Delsarte–Yudin bounds for 17 pure states on ℂP⁶ with the Coulomb repulsion 1/r

N = 17 pure states of a system with 7 levels act as classical particles. Unit vectors x and y have the distance r = √(1 − |⟨x,y⟩|²). The energy E sums 1/r over all 136 pairs, and E₀ is its minimum.

Bounds are rounded outwards (lower ones down, upper ones up). Gaps come from the printed bounds.

With t = |⟨x,y⟩|², a pair has f(t) = 1/(1 − t)^(1/2). The zonal polynomials of ℂP⁶ are P₁ = (7t − 1)/6, P₂ = (36t² − 16t + 1)/21, P₃ = (165t³ − 135t² + 27t − 1)/56, P₄ = (715t⁴ − 880t³ + 330t² − 40t + 1)/126, … By the addition theorem, each structure factor S_k = 1 + (2/17) Σ_pairs P_k(t) is a sum of squares. For h = Σ c_k P_k,
E = 144.5 c₀ − 8.5 h(1) + Σ_pairs (f − h) + 8.5 Σ_(k≥1) c_k S_k,
so E₀ ≥ 144.5 c₀ − 8.5 h(1) if h ≤ f and c₁, c₂, … ≥ 0.

Where should h touch f? The uniform moments are ⟨t^j⟩ = 1/7, 1/28, … If S₁ to S_m vanished, a particle's 16 partners would have Σ t^j = 17⟨t^j⟩ − 1 = 10/7, −11/28, … up to j = m. Rule m, the Gauss or Radau quadrature for these sums, puts w partners at each root t of a polynomial. As f's derivatives are nonnegative, its Hermite interpolant there is an h ≤ f. Each has c_k ≥ 0, and proves E₀ ≥ 8.5 Σ w f. The last column is the rule's own 1 + Σ w P_(m+1)(t), which no real configuration can make negative. All entries are calculated from the unrounded t and w.
m | polynomial | t (w) | f(t) | lower bound | S_(m+1)
1 | 56t − 5 | 0.089 (16) | 1.048 | 142.5108183 | 0.89
At m = 2, the rule has a root outside (0, 1). Rule 1 has S₃ = 1.1, S₄ = 0.93, S₅ = 1.0, S₆ = 1.0, S₇ = 1.0, and nothing negative up to k = 12, so by duality those degrees add nothing.

The tangent at t = 0.089 is, to 9 decimals,
h = 1.04770933 + 0.575032563(t − 0.089)
= 0.996531432 + 0.575032563t
= 1.078678941 + 0.492885054 P₁.
Here f − h = (t − 0.089)² f⁽²⁾(ξ)/2 ≥ 0, h(1) = 1.571563995 and E₀ ≥ 142.510813.

The best of 1000 numerical descents has, numerically, 17 inequivalent sites, with t from 0.086 to 0.092. Its verified energy gives 142.5108183 ≤ E₀ ≤ 142.5108914. Random positions average 148.364, so the correlation energy (the amount that the upper bound saves) is 5.853. Relative to the correlation energy, the gap is 0.0012% at degree 1.

Of the remaining gap of 7.31×10⁻⁵, Σ (f − h) supplies 92.3% (all shares are uncertified, and from unrounded values). Here the trial's pairs are assigned to the relaxed optimum's nearest shell in t:
r | partners, relaxed | partners, trial | share of gap
0.954 | 16.0 | 16 | 92.3%
The S_k supply 7.7%. Forbidding P_k at degree 1 adds the last column to the relative gap. A 0 means zero within the solvers' tolerance.
k | c_k | relaxed S_k | trial S_k | share of gap | loss
1 | 0.493 | 0 | 1.3×10⁻⁶ | 7.7% | 111%

No slack term can exceed the gap, so a ground state has every r in [0.947, 0.961] (by interval bounds on the last f − h; the trial's least is 0.953) and S₁ ≤ 7.31×10⁻⁵/(8.5c₁) ≤ 1.8×10⁻⁵.